Exactly solvable pieces for the spin-1 Heisenberg model on the Shastry–Sutherland lattice with centred triangles, J = (1/2, 1, 1/3, 1)

Spins 1 sit on the infinite Shastry–Sutherland lattice with centred triangles. Its 2D cell has eight sites (A1 to A4, B1 to B4), and A2(0,−1) is A2 shifted by (0,−1) cells. Each cell's 22 bonds form four symmetry classes:
class 1, J₁ = 1/2: A1–A2, A1–A2(0,−1), A1–A3, A1–A3(1,0), A2–A4, A2–A4(1,0), A3–A4, A3–A4(0,−1) (making a connected net)
class 2, J₂ = 1: A1–A4, A2–A3(1,1) (making dimers)
class 3, J₃ = 1/3: A1–B3, A2–B1, A3–B2, A4–B4 (spokes, making dimers)
class 4, J₄ = 1: A1–B1, A1–B2, A2–B3(0,1), A2–B4(1,0), A3–B3(−1,0), A3–B4(0,−1), A4–B1, A4–B2 (spokes, making squares)
H = Σ J Sᵢ·Sⱼ counts each bond once, with ħ = 1. Bound the ground-state energy per site, e.

Decimal bounds are rounded outwards (lower ones down, upper ones up). Gaps and percentages come from the printed numbers.

Let cₖ be the mean of ⟨S·S⟩ over class k. The classes have 1, 1/4, 1/2 and 1 bonds per site, so e = (1/2)c₁ + (1/4)c₂ + (1/6)c₃ + c₄. An operator inequality on a small piece, averaged over its symmetry copies, constrains c₁, c₂, c₃ and c₄ in any state. Minimizing e under such constraints gives a lower bound. A piece's sites are numbered as listed, and a sum of spins shares its letter with its quantum number.

Single bonds allow −2 ≤ c₁, c₂, c₃, c₄ ≤ 1, so e ≥ −23/6, with the optimum c = (−2, −2, −2, −2).

Stars.
(a) On the three-arm star {A1, A4, B1, B2}, K = S₂+S₃+S₄ and T = S₁+K give S₁·K = (1/2)T(T+1) − (1/2)K(K+1) − 1, with minimum −4 at (K, T) = (3, 2) (next −3 at (2, 1), then −2 at (1, 0)). Its bonds 1–2 (class 2) and 1–3, 1–4 (class 4) give c₂ + 2c₄ ≥ −4, which the last optimum's −6 violates.
(b) On the four-arm star {A1, A2, A3, B1, B2}, K = S₂+S₃+S₄+S₅ and T = S₁+K give S₁·K = (1/2)T(T+1) − (1/2)K(K+1) − 1, with minimum −5 at (K, T) = (4, 3) (next −4 at (3, 2), then −3 at (2, 1)). Its bonds 1–2, 1–3 (class 1) and 1–4, 1–5 (class 4) give 2c₁ + 2c₄ ≥ −5, which the last optimum's −8 violates.
(c) The four-arm star {A1, A4, B1, B2, B3} has the levels of (b). Its bonds 1–2 (class 2), 1–5 (class 3) and 1–3, 1–4 (class 4) give c₂ + c₃ + 2c₄ ≥ −5, which the last optimum's −8 violates.
By (a), (b) and (c), e = (1/12)(c₂ + 2c₄) + (1/4)(2c₁ + 2c₄) + (1/6)(c₂ + c₃ + 2c₄) ≥ −1/3 − 5/4 − 5/6 = −29/12, now at c = (−1, −1, −1, −3/2).

Simplices.
(d) On the triangle {A1, A4, B1}, T = S₁+S₂+S₃ gives S₁·S₂ + S₁·S₃ + S₂·S₃ = (1/2)T(T+1) − 3, with minimum −3 at T = 0 (next −2 at 1, then 0 at 2). Its bonds 1–2 (class 2) and 1–3, 2–3 (class 4) give c₂ + 2c₄ ≥ −3, which the last optimum's −4 violates.
(e) On the tetrahedron {A1, A2, A4, B1}, T = S₁+S₂+S₃+S₄ gives S₁·S₂ + S₁·S₃ + S₁·S₄ + S₂·S₃ + S₂·S₄ + S₃·S₄ = (1/2)T(T+1) − 4, with minimum −4 at T = 0 (next −3 at 1, then −1 at 2). Its bonds 1–2, 2–3 (class 1), 1–3 (class 2), 2–4 (class 3) and 1–4, 3–4 (class 4) give 2c₁ + c₂ + c₃ + 2c₄ ≥ −4, which the last optimum's −7 violates.
The new optimum also rests on a piece of an earlier kind.
(f) On the two-arm star {A1, B1, B2}, K = S₂+S₃ and T = S₁+K give S₁·K = (1/2)T(T+1) − (1/2)K(K+1) − 1, with minimum −3 at (K, T) = (2, 1) (next −2 at (1, 0), then −1 at (1, 1) and (2, 2)). Its two bonds of class 4 give 2c₄ ≥ −3, which the last optimum's −3 just meets.
By (f), (b), (d) and (e), e = (1/6)(2c₄) + (1/12)(2c₁ + 2c₄) + (1/12)(c₂ + 2c₄) + (1/6)(2c₁ + c₂ + c₃ + 2c₄) ≥ −1/2 − 5/12 − 1/4 − 2/3 = −11/6, now at c = (−1, 0, 1, −3/2).

Complete multipartite pieces gain nothing, as c = (−1, 0, 1, −3/2) still satisfies all 6 inequalities kept for these pieces, which aren't listed here.

Pieces with weighted inner bonds.
(g) On the tailed triangle {A1, B2, A2, B1}, K = S₃+S₄, L = S₂+K and T = S₁+L give 2S₁·L + S₃·S₄ = T(T+1) − L(L+1) + (1/2)K(K+1) − 4, with minimum −7 at (K, L, T) = (1, 2, 1) and (2, 3, 2) (next −6 at (0, 1, 0)). Its bonds 1–3 (class 1), 3–4 (class 3) and 1–2, 1–4 (class 4), counted with their weights, give 2c₁ + c₃ + 4c₄ ≥ −7, which the last optimum's −7 just meets.
(h) On the 5-site piece {A1, A4, A2, B1, B2}, K = S₁+S₂, L = S₃+S₄+S₅ and T = K+L give K·L + 2S₁·S₂ = (1/2)T(T+1) − (1/2)L(L+1) + (1/2)K(K+1) − 4, with minimum −6 at (K, L, T) = (1, 3, 2) and (2, 3, 1) (next −5 at (1, 2, 1)). Its bonds 1–3, 2–3 (class 1), 1–2 (class 2) and 1–4, 1–5, 2–4, 2–5 (class 4), counted with their weights, give 2c₁ + 2c₂ + 4c₄ ≥ −6, which the last optimum's −8 violates.
(i) On the 5-site piece {A1, A4, B2, A2, B1}, K = S₄+S₅, L = S₃+K and T = S₁+S₂+L give S₁·S₂ + S₁·L + S₂·L + S₄·S₅ = (1/2)T(T+1) − (1/2)L(L+1) + (1/2)K(K+1) − 4, with minimum −6 at (K, L, T) = (1, 2, 0) and (2, 3, 1) (next −5 at (0, 1, 0) and (1, 2, 1)). Its bonds 1–4, 2–4 (class 1), 1–2 (class 2), 4–5 (class 3) and 1–3, 1–5, 2–3, 2–5 (class 4) give 2c₁ + c₂ + c₃ + 4c₄ ≥ −6, which the last optimum's −7 violates.
By (g), (h) and (i), e = (1/12)(2c₁ + c₃ + 4c₄) + (1/12)(2c₁ + 2c₂ + 4c₄) + (1/12)(2c₁ + c₂ + c₃ + 4c₄) ≥ −7/12 − 1/2 − 1/2 = −19/12, now at c = (−1, 1, 1, −3/2).

Trial states give upper bounds.
Put A2, A3, B1 and B2 down and A1, A4, B3 and B4 up in every cell. Then 8 of 8, 0 of 2, 0 of 4 and 8 of 8 bonds are antiparallel, so c = (−1, 1, 1, −1) and e ≤ −13/12 < −1.0833.
On each antiparallel bond of class 4, with i up and j down, now apply exp(−2iθ SˣᵢSʸⱼ), and write s = sin θ, u = cos θ. These gates commute, and a partner of spin S shortens a site's mean spin by u^(2S). Summing 2S over a site's partners gives m = 4. With g = uᵐ⁻¹, a gated bond's ⟨S·S⟩ is multiplied by gᵢgⱼ + s(gᵢ + gⱼ), and any other's by u^(2S) for each partner that its ends don't share:
  c₁ = −u⁸
  c₂ = 1
  c₃ = u⁸
  c₄ = −u⁶ − 2su³
At s = 0.21, c ≈ (−0.83493, 1, 0.83493, −1.26597) and e ≤ −1.2942.
Or isolate the braced squares {A1, A4, B1, B2} and {A2, A3(1,1), B3(0,1), B4(1,0)}, repeated in every cell. Rotation-averaged ground states make all other bonds vanish. On {A1, A4, B1, B2}, K = S₃+S₄ and T = S₁+S₂+K give S₁·S₂ + S₁·K + S₂·K = (1/2)T(T+1) − (1/2)K(K+1) − 2, with minimum −5 at (K, T) = (2, 0). So e ≤ (−2 × 5)/8 = −5/4 = −1.25.

Each row keeps the pieces above it, except in the last column. Gaps run from the exact fractions above to the −1.2942 of the gated state, relative to its magnitude.
pieces added | inequalities kept for these pieces (the strongest for each left side) | e ≥ | gap | e ≥ from these and single bonds
single bonds | 8 | −3.8334 | 196% | −3.8334
stars | 34 | −2.4167 | 87% | −2.4167
simplices | 4 | −1.8334 | 42% | −2.0834
complete multipartite pieces | 6 | −1.8334 | 42% | −2.7500
pieces with weighted inner bonds | 491 | −1.5834 | 22% | −1.5834
The last column also rests on:
  c₁ + c₂ + c₃ + c₄ ≥ −6, from equal weights on the square {A1, A2, A4, B1} (opposite corners first)
  4c₄ ≥ −6, from equal weights on the square {A1, A4, B1, B2} (opposite corners first)
  2c₁ + 4c₄ ≥ −8, from equal weights on the complete bipartite graph of 2 + 3 sites {A1, A4, A2, B1, B2}
  for simplices, e = (1/12)(−c₃) + (1/2)c₄ + (1/4)(2c₁ + c₂ + c₃ + 2c₄) ≥ −1/12 − 1 − 1 = −25/12
  for complete multipartite pieces, e = (1/12)c₂ + (1/6)(c₁ + c₂ + c₃ + c₄) + (1/24)(4c₄) + (1/6)(2c₁ + 4c₄) ≥ −1/6 − 1 − 1/4 − 4/3 = −11/4
Of the inequalities kept in all rows together, 523 aren't printed above, as no bound in the table needs them.

So −1.5834 ≤ e ≤ −1.2942. The gated state leaves slack 1.1012 in (g), 1.2663 in (h) and 1.1012 in (i). Multiplied by 1/12, 1/12 and 1/12, that is 32%, 36% and 32% of the gap of 0.2892. With e ≤ −1.2942, single bonds and the lettered inequalities force c₂ ≥ −1.490; −1.500 ≤ c₄ ≤ −0.421.